Bounds along a uniform stretch of O₂¹⁴⁺

Two electrons move in the continuum around fixed nuclei: O(1) and O(2) are a distance R apart. In atomic units Ĥ = h₁ + h₂ + 1/r₁₂ + 64/R, with h = −∇²/2 − 8/r_O(1) − 8/r_O(2), and the last term of Ĥ is the Coulomb energy among the centres. The point group is D∞h, of whose rotations about the z axis only multiples of 45° are used to sort the states. Enclose the lowest singlet and triplet at R = 0.15, 0.25, 0.4, 0.6, 1 and 1.25, and the two-electron levels between those sizes.

Bounds are rounded outwards (lower ones down, upper ones up), with a²L rounded down and the tangents' coefficients up. Gaps come from the printed numbers.

Certified lower bounds on the lowest few levels of h are:

R | 1σg | 1σu | 2σg | 1πu
0.15 | −87.190 | −37.672 | −26.131 | −29.786
0.25 | −70.571 | −42.724 | −23.096 | −27.442
0.4 | −56.531 | −44.947 | −19.973 | −24.244
0.6 | −47.124 | −43.605 | −19.397 | −20.918
1 | −40.166 | −39.912 | −19.105 | −16.609
1.25 | −38.474 | −38.431 | −17.483 | −14.895

The electrons' repulsion is positive, so filling those levels gives a lower bound, called bare. Bazley's bound restores part of the repulsion, by the Cauchy–Schwarz inequality 1/r₁₂ ≥ (Q r₁₂ Q)⁻¹ on a set Q of orbital pairs. Correlated Gaussians give the upper bound. If that lies below Bazley's bound ρ on the next level of the same symmetry (or a later one, if several are treated together), their residual, weighted by the inverse kinetic energy, gives a third lower bound (Temple and Lehmann). The lowest singlet has no node and so is totally symmetric, while for other spins the lower bounds are taken over every symmetry and Gaussians are tried in the likeliest. The leading configurations' weights are uncertified. These first tables omit the Coulomb energy among the centres, and give in brackets the gap to the upper bound as a share of the trial function's mean electron repulsion W.

R | lowest singlet found | W | bare | Bazley | ρ | best enclosure
0.15 | ¹Σg⁺ (1σg)² over 99% | 6.430 | −174.380 | −168.290 (7.1%) | −110.62 | [−167.8338313, −167.8338069] (0.00038%)
0.25 | ¹Σg⁺ (1σg)² over 99% | 5.079 | −141.142 | −136.327 (7.4%) | −91.35 | [−135.9528524, −135.9528244] (0.00055%)
0.4 | ¹Σg⁺ (1σg)² over 99% | 3.835 | −113.062 | −109.348 (7.0%) | −74.58 (above two levels) | [−109.080957, −109.080931] (0.00068%)
0.6 | ¹Σg⁺ (1σg)² 95%, (1σu)² 4% | 2.638 | −94.248 | −91.423 (5.8%) | −83.9 | [−91.268939, −91.268711] (0.0086%)
1 | ¹Σg⁺ (1σg)² 57%, (1σu)² 42% | 1.034 | −80.332 | −79.083 (0.67%) | −57.43 (above two levels) | [−79.076085, −79.076062] (0.0022%)
1.25 | ¹Σg⁺ (1σg)² 51%, (1σu)² 48% | 0.807 | −76.948 | −76.099 (9.3%) | −72.61 | [−76.024425, −76.023948] (0.059%)

R | lowest triplet found | W | bare | Bazley | ρ | best enclosure
0.15 | ³Σu⁺ 1σg 1σu over 99% | 3.494 | −124.862 | −121.380 (1.7%) | −101.18 | [−121.319490, −121.319075] (0.012%)
0.25 | ³Σu⁺ 1σg 1σu over 99% | 3.149 | −113.295 | −110.180 (2.1%) | −85.3 | [−110.115028, −110.114891] (0.0044%)
0.4 | ³Σu⁺ 1σg 1σu over 99% | 2.443 | −101.478 | −99.060 (2.0%) | −71.14 | [−99.0103978, −99.0103324] (0.0027%)
0.6 | ³Σu⁺ 1σg 1σu over 99% | 1.733 | −90.729 | −89.001 (1.2%) | −61.1 | [−88.9809820, −88.9809476] (0.0020%)
1 | ³Σu⁺ 1σg 1σu over 99% | 1.017 | −80.078 | −79.061 (0.43%) | −57.4 | [−79.0567457, −79.0566455] (0.0099%)
1.25 | ³Σu⁺ 1σg 1σu over 99% | 0.807 | −76.905 | −76.099 (9.4%) | −54.52 | [−76.0234013, −76.0233662] (0.0043%)

R | triplet − singlet with Bazley's bounds | with the best
0.15 | [46.4538069, 46.970925] | [46.5143169, 46.5147563]
0.25 | [25.7728244, 26.212109] | [25.8377964, 25.8379614]
0.4 | [10.020931, 10.3376676] | [10.0705332, 10.0706246]
0.6 | [2.267711, 2.4420524] | [2.2877290, 2.2879914]
1 | [0.015062, 0.0263545] | [0.0193163, 0.0194395]
1.25 | [−0.075052, 0.0756338] | [0.0005467, 0.0010588]

Scaling lengths by R turns R²Ĥ into a kinetic energy plus R times a fixed potential, so for the total energy R²E is concave. At each size a, adding the centres' unrounded energy gives totals L ≤ E ≤ U. Chords of a²L bound R²E from below, and the trial function, of kinetic energy T, gives the tangent a²T + a(U − T)R from above. U is raised by 0.0001, which covers the rounding of T for R ≥ a/2.

a | singlet [L, U] | T | a²L | tangent | halfway to the next size
0.15 | [258.8328, 258.8330] | 106.3280 | 5.8237 | 2.3924 + 22.8758R | E(0.2) ∈ [166.5, 173.4]
0.25 | [120.0471, 120.0473] | 74.5425 | 7.5029 | 4.6590 + 11.3762R | E(0.325) ∈ [74.0, 79.1]
0.4 | [50.9190, 50.9192] | 57.6871 | 8.1470 | 9.2300 − 2.7071R | E(0.5) ∈ [27.3, 31.6]
0.6 | [15.3977, 15.3981] | 55.9542 | 5.5431 | 20.1436 − 24.3336R | E(0.8) ∈ [−7.5, 1.1]
1 | [−15.0761, −15.0759] | 63.6001 | −15.0761 | 63.6001 − 78.6760R | E(1.125) ∈ [−21.3, −19.6]
1.25 | [−24.8245, −24.8238] | 63.9177 | −38.7883 | 99.8715 − 110.9268R | —

a | triplet [L, U] | T | a²L | tangent | halfway to the next size
0.15 | [305.3471, 305.3477] | 98.7293 | 6.8703 | 2.2215 + 30.9928R | E(0.2) ∈ [199, 210]
0.25 | [145.8849, 145.8853] | 88.0032 | 9.1178 | 5.5002 + 14.4706R | E(0.325) ∈ [89.3, 96.1]
0.4 | [60.9896, 60.9898] | 73.9776 | 9.7583 | 11.8365 − 5.1951R | E(0.5) ∈ [32.2, 37.0]
0.6 | [17.6856, 17.6859] | 65.6089 | 6.3668 | 23.6193 − 28.7538R | E(0.8) ∈ [−6.8, 1.0]
1 | [−15.0568, −15.0565] | 63.8474 | −15.0568 | 63.8474 − 78.9039R | E(1.125) ∈ [−21.3, −19.6]
1.25 | [−24.8235, −24.8232] | 63.9275 | −38.7868 | 99.8868 − 110.9383R | —